Sums of squares for a spin-½ chain with XX, XZ and X terms

Each site n ∈ ℤ has a spin ½, with Pauli matrices Xₙ, Yₙ, Zₙ, and

H = Σₙ [−XₙXₙ₊₁ + 2 XₙZₙ₊₁ + Xₙ].

Bound the ground-state energy per site, e, by writing H as a constant plus squares.

Bounds are rounded outwards (lower ones down, upper ones up), but values after ≈ are rounded to the nearest. Gaps come from the printed numbers.

Term by term, e ≥ −4. Anticommuting terms do better, with a term shared among its translates where that helps: (X₁Z₂ − X₂X₃ + X₂Z₃)² = 3, which leaves X₁, so e ≥ −1 − √3 ≥ −2.733.

A square A†A has a nonnegative mean, and a Pauli string's lies in [−1, 1]. Write ≃ for equality once summed over translates.
A = 12 + 6X₂ − 2Z₂ − 2iY₃ + 4X₁Z₂ − 3X₂X₃ + 4X₂Z₃ has A†A = 229 − 16X₁ + 144X₂ − 48Z₂ − 36X₃ + 48Z₃ + 96X₁Z₂ − 88X₂X₃ + 84X₂Z₃ ≃ 229 + 92X₁ − 88X₁X₂ + 180X₁Z₂.
The summand of H is then ≃ (1/92) A†A − 229/92 − (1/23) X₁X₂ + (1/23) X₁Z₂, so e ≥ −229/92 − 1/23 − 1/23 = −237/92 ≈ −2.5761.

A better choice:
B = 1 + 2X₁ + X₂ + 2iY₃ + 2Z₃ + 2X₁X₂ − X₂X₃ has B†B = 19 + 8X₁ + 10X₂ + 6X₃ + 4Z₃ + 8X₁X₂ − 2X₂X₃ + 8X₂Z₃ − 4X₁X₃ + 8X₁Z₃ − 4X₁X₂X₃ + 8X₁X₂Z₃ ≃ 19 + 24X₁ + 4Z₁ + 6X₁X₂ + 8X₁Z₂ − 4X₁X₃ + 8X₁Z₃ − 4X₁X₂X₃ + 8X₁X₂Z₃.
C = 11 − X₁ + 6X₂ − 2Z₂ − 2iY₃ − X₁X₂ + 4X₁Z₂ − 2X₂X₃ + 4X₂Z₃ has C†C = 203 − 50X₁ + 134X₂ − 52Z₂ − 24X₃ + 48Z₃ − 34X₁X₂ + 92X₁Z₂ − 60X₂X₃ + 80X₂Z₃ + 4X₁X₃ − 8X₁Z₃ + 4X₁X₂X₃ − 8X₁X₂Z₃ ≃ 203 + 60X₁ − 4Z₁ − 94X₁X₂ + 172X₁Z₂ + 4X₁X₃ − 8X₁Z₃ + 4X₁X₂X₃ − 8X₁X₂Z₃.
The summand of H is then ≃ (1/90) B†B + (1/90) C†C − 37/15 + (1/15) X₁ − (1/45) X₁X₂, so e ≥ −37/15 − 1/15 − 1/45 = −23/9 ≈ −2.5556.

A better choice:
D = 8 + 7X₂ + 6Z₃ + 3X₁Z₂ + 5X₂Z₃ + 2X₁Z₂Z₃ has D†D = 187 + 172X₂ + 178Z₃ + 72X₁Z₂ + 164X₂Z₃ + 68X₁Z₂Z₃ ≃ 187 + 172X₁ + 178Z₁ + 236X₁Z₂ + 68X₁Z₂Z₃.
E = 11 + 11X₂ + 2X₁X₂ + 6X₁Z₂ − X₁Z₂Z₃ has E†E = 283 + 44X₁ + 242X₂ − 12Z₃ + 44X₁X₂ + 132X₁Z₂ − 22X₁Z₂Z₃ ≃ 283 + 286X₁ − 12Z₁ + 44X₁X₂ + 132X₁Z₂ − 22X₁Z₂Z₃.
F = 12 − 3Z₂ + 3X₁Z₂ − 9X₂X₃ + 6X₂Z₃ − X₂Z₃Z₄ has F†F = 280 − 18X₁ − 72Z₂ − 12Z₄ + 72X₁Z₂ − 216X₂X₃ + 144X₂Z₃ − 24X₂Z₃Z₄ ≃ 280 − 18X₁ − 84Z₁ − 216X₁X₂ + 216X₁Z₂ − 24X₁Z₂Z₃.
The summand of H is then ≃ 0.00255 D†D + 0.00228 E†E + 0.00508 F†F − 2.54449 + 0.00076 X₁ + 0.00018 Z₁ − 0.00304 X₁X₂ − 0.00004 X₁Z₂ − 0.00132 X₁Z₂Z₃, so e ≥ −2.54983, after subtracting the sizes of the leftover strings.

Matrix-product states of bond dimension χ give e ≤ −2.530698 (χ = 2) and −2.530741 (χ = 4 to 32). From its unrounded means, the best has ⟨D†D⟩ = 1.78, ⟨E†E⟩ = 3.2 and ⟨F†F⟩ = 0.92. With their weights these contribute 0.0045 + 0.0073 + 0.0047 = 0.0165 to its excess of about 0.0191 over −2.54983, and the leftover strings the rest. The best product state found has −2.494638, which puts the correlation energy at about 0.036103. Gaps to −2.530741 below are fractions of that.

A semidefinite program finds the best squares built from all strings, of limited length, in a window of sites, with leftover terms of H bounded by their size:

most factors | most sites spanned | window | strings | e ≥ | gap | time
1 | 1 | 4 | 13 | −2.621 | 250% | 0.02 s
1 | 1 | 12 | 37 | −2.609 | 217% | 0.03 s
2 | 2 | 4 | 40 | −2.53141 | 1.9% | 0.02 s
2 | 2 | 10 | 112 | −2.530809 | 0.19% | 0.3 s
2 | 3 | 6 | 100 | −2.530761 | 0.055% | 0.2 s
3 | 3 | 4 | 112 | −2.53141 | 1.9% | 0.2 s
3 | 3 | 6 | 208 | −2.530752 | 0.030% | 2 s
2 | 3 | 10 | 184 | −2.530752 | 0.030% | 2 s

So −2.530752 ≤ e ≤ −2.530741. The lower bound comes from the row (2, 3, 10), by a separate certificate that is not printed. The row (2, 3, 6) falls from −2.530761 to −2.530781 when the squares may not use Yₙ anywhere, −2.530781 without Zₙ and −2.530780 without Xₙ. Dropping XₙYₙ₊₁, XₙZₙ₊₁, YₙZₙ₊₁, the identity or XₙXₙ₊₁ alone costs at most 0.000009. Other strings, which it uses no more than these, were not tested.

uncertified mean | best row's optimum | trial state
XₙXₙ₊₁ | 0.764 | 0.764
XₙZₙ₊₁ | −0.443 | −0.443
Xₙ | −0.881 | −0.881
Zₙ | 0.440 | 0.440
XₙZₙ₊₁Zₙ₊₂ | −0.110 | −0.110